Ground-state phase diagram of the Ising model on the rectangular lattice

The infinite rectangular lattice consists of the integer points (x, y), with metric R² = x² + 2y². Each site has a spin σ = ±1, and H = Σ J σᵢσⱼ, counting each pair once, with couplings labelled by symmetry class.

class | R² | example | pairs per site
1 | 1 | (0,0) to (1,0) | 1
2 | 2 | (0,0) to (0,1) | 1
5 | 6 | (0,0) to (2,1) | 2

Bound the ground-state energy per site, E₀, for all real J₁, J₂ and J₅.

With spatial averages C = ⟨σᵢσⱼ⟩, the energy per site is E = J₁C₁ + J₂C₂ + 2J₅C₅. An inequality that holds in every state of a small cluster can be averaged over all the cluster's symmetry images. That makes it a linear constraint on these moments in any configuration, periodic or not. Below, a, b, c, … are the values on a cluster's sites, in order, and brackets give the classes of their pairs.

On the parallelogram a (1,1), b (0,1), c (0,0), d (−1,0) [ab, cd in class 1; bc in 2; da in 5], one of a = b, b = c, c = d, d ≠ a must fail. Their failure rates obey 2(1 − C₁)/2 + (1 − C₂)/2 + (1 + C₅)/2 ≥ 1, or L₁ = 2 − 2C₁ − C₂ + C₅ ≥ 0.
On the parallelogram a (0,0), b (−1,0), c (1,1), d (0,1) [ab, cd in 1; da in 2; bc in 5], one of a = b, b = c, c = d, d ≠ a must fail. Their failure rates obey 2(1 − C₁)/2 + (1 − C₅)/2 + (1 + C₂)/2 ≥ 1, or L₂ = 2 − 2C₁ + C₂ − C₅ ≥ 0.
On the parallelogram a (0,1), b (0,0), c (−1,0), d (1,1) [bc, da in 1; ab in 2; cd in 5], one of a = b, b ≠ c, c ≠ d, d ≠ a must fail. Their failure rates obey (1 − C₂)/2 + 2(1 + C₁)/2 + (1 + C₅)/2 ≥ 1, or L₃ = 2 + 2C₁ − C₂ + C₅ ≥ 0.
On the parallelogram a (1,1), b (−1,0), c (0,0), d (0,1) [bc, da in 1; cd in 2; ab in 5], one of a = b, b ≠ c, c ≠ d, d ≠ a must fail. Their failure rates obey (1 − C₅)/2 + 2(1 + C₁)/2 + (1 + C₂)/2 ≥ 1, or L₄ = 2 + 2C₁ + C₂ − C₅ ≥ 0.

These, with the obvious 1 + C₂ ≥ 0, 1 − C₂ ≥ 0, 1 + C₅ ≥ 0 and 1 − C₅ ≥ 0, enclose a polytope with 6 vertices. As E is linear, its least value at a vertex bounds E₀ from below.

vertex | k with Lₖ = 0 | C₁ | C₂ | C₅ | E
I | 1, 2 | 1 | 1 | 1 | J₁ + J₂ + 2J₅
II | 1, 2 | 1 | −1 | −1 | J₁ − J₂ − 2J₅
III | 3, 4 | −1 | 1 | 1 | J₂ + 2J₅ − J₁
IV | 3, 4 | −1 | −1 | −1 | −J₁ − J₂ − 2J₅
V | 1, 3 | 0 | 1 | −1 | J₂ − 2J₅
VI | 2, 4 | 0 | −1 | 1 | 2J₅ − J₂

Periodic structures realize these:
I: σ = +1 everywhere.
II: σ = −1 only where y ≡ 0 mod 2 (2-site cell).
III: σ = −1 only where x ≡ 0 mod 2 (2-site cell).
IV: σ = −1 only where x + y ≡ 0 mod 2 (2-site cell).
V: σ = −1 only where x ≡ 0, 1 mod 4 (4-site cell).
VI: σ = −1 only where x + 2y ≡ 0, 1 mod 4 (4-site cell).

As all 6 are realized, the bound is always exact. A realized vertex is a ground state wherever no adjacent vertex (in brackets) is lower:
I: J₂ + 2J₅ ≤ 0 (II), J₁ ≤ 0 (III), J₁ + 4J₅ ≤ 0 (V), J₁ + 2J₂ ≤ 0 (VI).
II: J₂ + 2J₅ ≥ 0 (I), J₁ ≤ 0 (IV), 2J₂ ≥ J₁ (V), 4J₅ ≥ J₁ (VI).
III: J₁ ≥ 0 (I), J₂ + 2J₅ ≤ 0 (IV), J₁ ≥ 4J₅ (V), J₁ ≥ 2J₂ (VI).
IV: J₁ ≥ 0 (II), J₂ + 2J₅ ≥ 0 (III), J₁ + 2J₂ ≥ 0 (V), J₁ + 4J₅ ≥ 0 (VI).
V: J₁ + 4J₅ ≥ 0 (I), J₁ ≥ 2J₂ (II), 4J₅ ≥ J₁ (III), J₁ + 2J₂ ≤ 0 (IV).
VI: J₁ + 2J₂ ≥ 0 (I), J₁ ≥ 4J₅ (II), 2J₂ ≥ J₁ (III), J₁ + 4J₅ ≤ 0 (IV).

The last table starts from the box in which each moment has its own range, and admits the Lₖ by cluster size. It counts the region's vertices and those that a structure realizes. The searches whose results were kept took under 0.01 s, with candidate clusters and inequalities already listed.

inequalities | vertices | realized | relative volume
none | 8 | 4 | 1.50
up to 4 sites | 6 | 6 | 1.00